Stability against breakup of charges (−2, −2, −1, +5) of masses (5, 5, 2, 1) in a plane

Four point charges move in a continuous plane, with H = Σ pᵢ²/2mᵢ + Σᵢ<ⱼ qᵢqⱼ/rᵢⱼ and ħ = 1. Particles 1 to 4 have charges −2, −2, −1, +5 and masses 5, 5, 2, 1. E is the bottom of the spectrum, at zero total momentum, with identical particles symmetric in space. Labels such as 14 name groups of particles. Is there a bound state, and by how much?

All bounds are rounded outwards (lower ones down, upper ones up). Percentages come from the printed numbers and, except the first trial function's, are rounded down.

By the HVZ theorem the continuum starts at the lowest breakup into two fragments. A trial energy proves binding only against lower bounds on those. A fragment with no attraction counts as 0, and a pair with attraction −g/r and ν = 1/mᵢ + 1/mⱼ has −2g²/ν. Triples are bounded below by a verified local energy (Barta) or by their pairs. Upper bounds come from Gaussians or from their own breakups. Rounded outwards:
14, 24: g = 10, ν = 1.2, energy [−166.667, −166.666]
34: g = 5, ν = 1.5, energy [−33.334, −33.333]
124: [−293.501, −292.016], at least 75% below its pair 14
134, 234: [−189.996, −189.258], at least 13% below its pair 14

The breakups, up to symmetry, are:
fragments | their charges | energy
124 + 3 | +1, −1 | [−293.501, −292.016]
134 + 2 | +2, −2 | [−189.996, −189.258]
13 + 24 | −3, +3 | [−166.667, −166.666]
12 + 34 | −4, +4 | [−33.334, −33.333]
123 + 4 | −5, +5 | 0
The lowest is 124 + 3. If the lowest breakup has oppositely charged fragments, their 1/r tail binds them. Here every breakup is of that type. So the system is bound whatever a trial function gives.

A first trial function is exp(−Σ aᵢⱼrᵢⱼ²), with a₁₄ = a₂₄ = 80, a₃₄ = 0.78 and the rest zero. Its kinetic energy is Σaν ≈ (2 × 80 × 1.2 + 0.78 × 1.5) ≈ 193.2. Each ⟨1/r⟩ is √(2π/Ω), where Ω is the pair's resistance in a network of conductances aᵢⱼ: Ω₁₂ = 0.02500, Ω₁₃ = Ω₂₃ = 1.295, Ω₁₄ = Ω₂₄ = 0.01250, Ω₃₄ = 1.282. The potential energy is 4 × 15.85 + 4 × 2.203 − 20 × 22.42 − 5 × 2.214 ≈ −387.3. The total, about −194.1, is 34% short of −293.501.

Sums of such Gaussians, symmetrized and with every aᵢⱼ locally optimized as a random search adds terms, under a growing cap on their widths, give in ball arithmetic the upper bounds U. Margins are relative, and rounded down.
Gaussians | U | margin below −293.501 | below −292.016 (no proof) | seconds
1 | −244.9 | −16.6% | −16.2% | 0.03
3 | −288.0 | −1.88% | −1.38% | 0.09
8 | −294.3 | 0.272% | 0.782% | 0.3
20 | −295.906 | 0.819% | 1.33% | 1.1
60 | −296.297 | 0.952% | 1.46% | 3.7
200 | −296.323 | 0.961% | 1.47% | 13

U first passes −293.501 with eight Gaussians. The system is bound, by at least 2.82. A separate splitting of H into triples gives E ≥ −305.29, so the binding energy is at most 13.3.

In the last trial state (⟨1/r⟩ is rounded so as to raise the energy, and ⟨r⟩ is uncertified):
pairs | qᵢqⱼ | ⟨1/r⟩ | ⟨r⟩ | ⟨r⟩ of the pair alone
12 | +4 | 22.127 | 0.0685 | –
13, 23 | +2 | 7.1119 | 0.259 | –
14, 24 | −10 | 33.528 | 0.0581 | 0.0600
34 | −5 | 7.8052 | 0.258 | 0.150